Gap of an XYZ ferromagnet at its factorizing field on the square lattice

Spins ½ sit on the square lattice (each site has 4 neighbours). H sums a term h over the bonds: P + (3/2)Q, where P projects on 3|↑↑⟩ − 4|↓↓⟩ and Q on the singlet. Bound the least nonzero level Δ in the limit of large tori.

All bounds are rounded outwards (lower ones down, upper ones up). The percentage width comes from the printed bounds.

In Pauli matrices, h = 5/8 − (123/200)XX′ − (27/200)YY′ − (1/8)ZZ′ − (7/100)(Z + Z′). The two uniform products of |↑⟩ ± (√3/2)|↓⟩ have zero energy, and overlap by 1/7 per site.

Upper bounds. Call one ground state's spin 0 and the orthogonal spin 1. Then h gives 01 the energy 123/100 and 11 the energy 1/25, with amplitude −27/100 for 01 ↔ 10 and −2√3/25 for 01 ↔ 11. Waves of a few flips become orthogonal to both ground states on large tori. One flip spread evenly over all sites costs 4 × 24/25 = 96/25. The normalized uniform waves of one flip and two on bonds have the matrix [[96/25,−4√6/25], [−4√6/25,371/50]], whose lowest level gives Δ ≤ 3.80. Bloch waves of all configurations within 1 move of one flip (3 per cell, 0.04 s) give 3.80, and 98.8% of the best one's weight is on single flips. Allowing up to 5 moves gains nothing in the first 3 digits.

Lower bounds come from H² ≥ γH. In H², products of disjoint bonds are ≥ 0, and adjacent ones obey {h,h′} ≥ −c(h + h′), with c set by the worse parity sector of three spins:
on ↓↑↑, ↑↓↑, ↑↑↓, ↓↓↓: h + h′ = [[111,−75,0,−48], [−75,150,−75,0], [0,−75,111,−48], [−48,0,−48,128]]/100, {h,h′} = [[5400,−8325,7929,−6672], [−8325,11250,−8325,7200], [7929,−8325,5400,−6672], [−6672,7200,−6672,8192]]/10000, c = 0.2278 ≤ 0.228
Also h ≤ h² ≤ (3/2)h. So each bond is left with γ = 1 − 6 × 0.228 ≈ −0.37, which proves nothing.

Knabe's argument squares the star of bonds at each site, which counts each adjacent pair once and each h² twice. The star of 4 has gap ≥ 1.124 (a root of 10000x⁴ − 122200x³ + 509937x² − 836658x + 453816). Then each bond is left with γ = 1.124 + 1.124 − 3/2, and Δ ≥ 0.748.
The squares of bonds have gap ≥ 1.69 (a root of 1250x³ − 11875x² + 33554x − 28824). Square each instead, correct the count of h², and pay c for the adjacent pairs left over. Then each bond is left with γ = 2 × 1.69 − 3/2 − 2 × 0.228, and Δ ≥ 1.424.

A semidefinite program instead splits H² − γH, sharing out its nearby products and each P and Q among clusters so that every cluster's operator is ≥ 0:
clusters added | shapes so far | unknown weights | Δ ≥ | seconds
three connected sites | 2 | 4 | fails (≈ −0.029) | 0.01
a site with its neighbours and all their mutual bonds | 3 | 8 | 1.08 | 0.04
loops of 4 sites | 4 | 12 | 2.32 | 0.05
all connected sets of 4 | 8 | 39 | 2.45 | 0.1
all connected sets of 5 | 19 | 165 | 3.07 | 0.4
two loops with a common bond, up to 7 sites | 20 | 179 | 3.62 | 0.5
Without the products of disjoint bonds, the last row would give 1.09.

So 3.62 ≤ Δ ≤ 3.80, a width of 4.7% of the upper bound.